The magnetization curve of a spin-½ Heisenberg strip with three sites, one triangle and one square per cell

Each cell n ∈ ℤ has spins aₙ, bₙ and cₙ of length ½ (ħ = 1), and

H = H₀ − h Sᶻ_total, with H₀ = Σₙ [aₙ·bₙ + aₙ·cₙ + cₙ·bₙ₊₁ + aₙ·bₙ₊₁ + bₙ·cₙ₊₁ + cₙ·aₙ₊₂].

Bound M, the ground state's Sᶻ per cell, for h ≥ 0.

Bounds on energies, M and h are rounded outwards (lower ones down, upper ones up). Widths come from the printed bounds.

Let e(h) be the ground-state energy per cell. At h = 2.7, the translates of

K = 0.48 a₁·b₁ + 0.52 a₂·b₂ + 0.98 a₁·c₁ + 0.02 a₂·c₂ + c₁·b₂ + a₁·b₂ + b₁·c₂ + c₁·a₃ − 1.26 aᶻ₁ − 0.46 aᶻ₂ − 0.98 aᶻ₃ − 1.36 bᶻ₁ − 1.34 bᶻ₂ − 1.7 cᶻ₁ − cᶻ₂

add up to H. The lowest sectors of K begin at −2.914 for total Sᶻ = ½ (35 states), −3.073 for 3/2 (21), −3.0771 for 5/2 (7) and −2.55 for 7/2 (1). So e(2.7) ≥ −3.078.

Below, L ≤ e comes in the same way from clusters of up to ten spins, with the best added operator that cancels between translates. These are separate certificates, which are not printed, and L(2.7) = −2.893 improves on the bound from K. A matrix-product state with ⟨H₀⟩ ≤ ε and magnetization m (both rounded safely) gives e ≤ U = ε − hm, rounded up. Reversing all spins shows that M ≥ 0 for h > 0. A ground state at h is a trial state at h′, so (h′ − h)M ≤ U(h) − L(h′), and the best h′ on each side gives the last column. A cluster certificate proves M = 1.5 for h > 3.415.

h | ε | m | U | L | proved M
0 | −1.6157 | 0 | −1.6157 | −1.77 | within ±0.29
0.3 | −1.6062 | 0.0595 | −1.624 | −1.78 | 0 to 0.38
0.6 | −1.5642 | 0.1512 | −1.6549 | −1.812 | 0 to 0.48
0.9 | −1.48 | 0.263 | −1.7167 | −1.871 | 0 to 0.57
1.2 | −1.3412 | 0.3945 | −1.8146 | −1.96 | 0.03 to 0.67
1.5 | −1.2041 | 0.5 | −1.9541 | −2.079 | 0.15 to 0.76
1.8 | −1.0671 | 0.5803 | −2.1116 | −2.228 | 0.26 to 0.87
2.1 | −0.8312 | 0.7012 | −2.3037 | −2.412 | 0.38 to 0.97
2.4 | −0.5495 | 0.8265 | −2.5331 | −2.633 | 0.50 to 1.06
2.7 | −0.2357 | 0.9495 | −2.7993 | −2.893 | 0.64 to 1.15
3 | 0.174 | 1.0929 | −3.1047 | −3.168 | 0.78 to 1.28
3.3 | 0.8876 | 1.3186 | −3.4637 | −3.486 | 0.98 to 1.46
3.6 | 1.5 | 1.5 | −3.9 | −3.9 | 1.5

The trial magnetization rises at every step of this grid until it saturates.

At h = 1.8, the rows 0.9 and 2.7 give (−1.871 + 2.1116)/0.9 ≤ M ≤ (−2.1116 + 2.893)/0.9. That interval depends on the cluster (a run of sites in the order a₁, b₁, c₁, a₂, …) as follows.

best of up to three clusters of each length, by the sum of both L | L(0.9) | L(2.7) | M(1.8) | width, as a part of saturation | time
c₁…c₃ | −2.324 | −2.935 | 0 to 0.92 | 61% | 0.2 s
b₁…c₃ | −2.284 | −2.929 | 0 to 0.91 | 61% | 0.3 s
b₁…a₄ | −1.954 | −2.922 | 0.17 to 0.91 | 49% | 1 s
first table (up to 10 spins) | −1.871 | −2.893 | 0.26 to 0.87 | 41% | 12 s

The rounded table can't prove an exactly flat plateau, but it limits how wide one can be. A state of magnetization M has ⟨H₀⟩ ≥ L + hM for every row of the first table. To be a ground state it must lie at or below every trial energy, which is possible only between the fields listed here for chosen values of M.

M | ⟨H₀⟩ ≥ | lowest h | highest h
0 | −1.77 | 0 | (−1.3412 + 1.77)/0.3945 ≤ 1.09
1/2 | −1.328 | (−1.328 + 1.5642)/(0.5 − 0.1512) ≥ 0.67 | (−0.5495 + 1.328)/(0.8265 − 0.5) ≤ 2.39
1 | −0.168 | (−0.168 + 0.8312)/(1 − 0.7012) ≥ 2.21 | (0.8876 + 0.168)/(1.3186 − 1) ≤ 3.32